A sum of squares for a Heisenberg magnet on a graph of seven sites and twelve bonds

Site i has spin sᵢ and spin vector Sᵢ (ħ = 1). Enclose the lowest eigenvalue E₀ of
  (a) H = S₁·S₂ + S₁·S₃ + S₂·S₄ + S₂·S₅ + S₂·S₆ + S₃·S₄ + S₃·S₅ + S₃·S₆ + S₄·S₅ + S₄·S₆ + S₅·S₇ + S₆·S₇, with all spins 1/2
  (b) H = 2S₁·S₂ + 2S₁·S₃ + 3S₂·S₄ + 2S₂·S₅ + 2S₂·S₆ + 3S₃·S₄ + 2S₃·S₅ + 2S₃·S₆ + 3S₄·S₅ + 3S₄·S₆ + 2S₅·S₇ + 2S₆·S₇, with all spins 1/2

Bounds are rounded outwards (lower ones down, upper ones up). Percentages come from the rounded numbers as printed.

(a) The aim is to write the energy as a constant plus squares A†A, whose means cannot be negative. Write [i j] for 4Sᵢ·Sⱼ. For spins ½, [i j]² = 3 − 2[i j] and [i j][j k] + [j k][i j] = 2[i k]. H is unchanged by the site permutations (1 7)(2 5 3 6) and (2 3). Average the ground state over the group that these generate, and write ≃ between operators that then have equal means. Let K = 4H ≃ 4[1 2] + 4[2 4] + 4[2 5], and take
  A₁ = 11 + 2[1 2] + 2[1 3] − 2[1 4] − 3[1 5]
    A₁² = 184 + 36[1 2] + 36[1 3] − 52[1 4] − 84[1 5] + 8[2 3] − 8[2 4] − 12[2 5] − 8[3 4] − 12[3 5] + 12[4 5] ≃ 184 + 72[1 2] − 52[1 4] − 84[1 5] + 8[2 3] − 4[2 4] − 24[2 5]
  A₂ = 8 + 2[1 2] + 2[2 4] + [2 5] + 2[2 6]
    A₂² = 103 + 24[1 2] + 24[2 4] + 14[2 5] + 24[2 6] + 8[1 4] + 4[1 5] + 8[1 6] + 4[4 5] + 8[4 6] + 4[5 6] ≃ 103 + 24[1 2] + 36[2 4] + 38[2 5] + 8[1 4] + 12[1 5] + 4[2 3]
Let W = A₁² + 7A₂², and compare it with the energy term by term:
operator | coefficient in W | in 60K
[1 2] | 72 + 7·24 = 240 | 240
[2 4] | −4 + 7·36 = 248 | 240
[2 5] | −24 + 7·38 = 242 | 240
[1 4] | −52 + 7·8 = 4 | 0
[1 5] | −84 + 7·12 = 0 | 0
[2 3] | 8 + 7·4 = 36 | 0
1 | 184 + 7·103 = 905 | 0
So 60K ≃ W − 905 − 8[2 4] − 2[2 5] − 4[1 4] − 36[2 3]. As ⟨W⟩ ≥ 0 and each bracket is −3 or 1, 4E₀ ≥ (−905 − 8 − 2 − 4 − 36)/60 = −191/12 ≥ −15.9167.

For an upper bound, take the state with
  S₁ + S₅ + S₆ (spin 3/2) and S₂ + S₃ + S₇ (spin 3/2) coupled to spin 0, with scalar product −15/4
  S₄ᶻ = 1/2
In a group of sites at its largest spin p, Sᵢ acts as sᵢ/p times the group's spin, and an inner bond gives sᵢsⱼ. A bond between separate factors of the state gives ⟨Sᵢᶻ⟩⟨Sⱼᶻ⟩. This gives ⟨H⟩ = −5/12 − 5/12 − 5/12 − 5/12 − 5/12 − 5/12 − 5/12 − 5/12 = −10/3 ≤ −3.3333.

Hence −3.9792 ≤ E₀ ≤ −3.3333, a gap of 19% of the trial energy's depth below the spectrum's mean (at 0). Numerically (uncertified) E₀ ≈ −3.5811, so the lower bound has 62% of the slack.

(b) Average as before. Let K = 4H ≃ 8[1 2] + 12[2 4] + 8[2 5], and take
  A₁ = [2 5] − [2 6] + [4 5] − [4 6]
    A₁² = 12 − 2[2 5] − 4[5 6] + 4[2 4] − 2[2 5][4 6] − 2[2 6] − 2[2 6][4 5] − 2[4 5] − 2[4 6] ≃ 12 − 4[2 5] − 4[2 3] − 4[2 4][3 5]
  A₂ = 8 + 2[1 2] + 2[1 3] − [1 4] − [1 6] − [4 6]
    A₂² = 97 + 24[1 2] + 24[1 3] − 16[1 4] − 16[1 6] − 16[4 6] + 8[2 3] − 4[2 4] − 4[2 6] − 4[1 2][4 6] − 4[3 4] − 4[3 6] − 4[1 3][4 6] ≃ 97 + 48[1 2] − 16[1 4] − 16[1 5] − 24[2 4] + 8[2 3] − 8[2 5] − 8[1 2][4 5]
  A₃ = 7 + [1 2] + 2[2 4] + [2 5] + [2 6] + [4 5]
    A₃² = 73 + 12[1 2] + 22[2 4] + 16[2 5] + 12[2 6] + 16[4 5] + 4[1 4] + 2[1 5] + 2[1 6] + 2[1 2][4 5] + 4[4 6] + 2[5 6] + 2[2 6][4 5] ≃ 73 + 12[1 2] + 42[2 4] + 28[2 5] + 4[1 4] + 4[1 5] + 2[1 2][4 5] + 2[2 3] + 2[2 4][3 5]
Let W = 2A₁² + A₂² + 4A₃²:
operator | in W | in 12K
[1 2] | 48 + 4·12 = 96 | 96
[2 4] | −24 + 4·42 = 144 | 144
[2 5] | 2·(−4) − 8 + 4·28 = 96 | 96
[2 3] | 2·(−4) + 8 + 4·2 = 8 | 0
[2 4][3 5] | 2·(−4) + 4·2 = 0 | 0
[1 4] | −16 + 4·4 = 0 | 0
[1 5] | −16 + 4·4 = 0 | 0
[1 2][4 5] | −8 + 4·2 = 0 | 0
1 | 2·12 + 97 + 4·73 = 413 | 0
So 12K ≃ W − 413 − 8[2 3]. Thus 4E₀ ≥ (−413 − 8)/12 = −421/12 ≥ −35.0834.

For an upper bound, take −3a − 3b + 4c − 2d, where a = (1,2)(3,4)(5,7), b = (1,3)(2,4)(5,7), c = (2,4)(3,5)(6,7), d = (2,6)(3,7)(4,5) are products of singlets (↑↓ − ↓↑)/√2, with the free spin up. Between two of them, Sᵢ·Sⱼ is −3/4 or 3/4 times the overlap if their bonds link i to j in an odd or even number of steps, and otherwise 0. So
  ⟨a|H|a⟩ = (3/4)(−2 − 3 − 2) = −21/4
  ⟨a|b⟩ = 1/2, ⟨a|H|b⟩ = (3/8)(−2 − 2 − 3 − 3 − 2) = −9/2
  ⟨a|c⟩ = −1/8, ⟨a|H|c⟩ = (−3/32)(−2 − 2 − 3 − 2 − 2 − 3 − 2 − 2 + 3 + 3 − 2 − 2) = 3/2
  ⟨a|d⟩ = 1/4, ⟨a|H|d⟩ = (3/16)(−2 − 2 − 3 + 2 − 3 − 2) = −15/8
  ⟨b|H|b⟩ = (3/4)(−2 − 3 − 2) = −21/4
  ⟨b|c⟩ = −1/4, ⟨b|H|c⟩ = (−3/16)(−2 − 3 − 2 − 2 − 2 − 2) = 39/16
  ⟨b|d⟩ = 1/8, ⟨b|H|d⟩ = (3/32)(−2 − 2 − 3 + 2 − 2 − 3 + 2 − 2 − 3 + 3 − 2 + 2) = −15/16
  ⟨c|H|c⟩ = (3/4)(−3 − 2 − 2) = −21/4
  ⟨c|d⟩ = 1/4, ⟨c|H|d⟩ = (3/16)(−3 + 2 − 2 + 3 − 2 + 2 − 3 + 3 + 2 − 2) = 0
  ⟨d|H|d⟩ = (3/4)(−2 − 3) = −15/4
and ⟨H⟩ = [9·(−21/4) + 18·(−9/2) − 24·(3/2) + 12·(−15/8) + 9·(−21/4) − 24·(39/16) + 12·(−15/16) + 16·(−21/4) + 4·(−15/4)]/[9 + 18·(1/2) − 24·(−1/8) + 12·(1/4) + 9 − 24·(−1/4) + 12·(1/8) + 16 − 16·(1/4) + 4] = −1611/226 ≤ −7.1283.

Hence −8.7709 ≤ E₀ ≤ −7.1283, a gap of 23% of the trial energy's depth below the spectrum's mean (at 0). Numerically E₀ ≈ −7.6356, so the lower bound has 69% of the slack.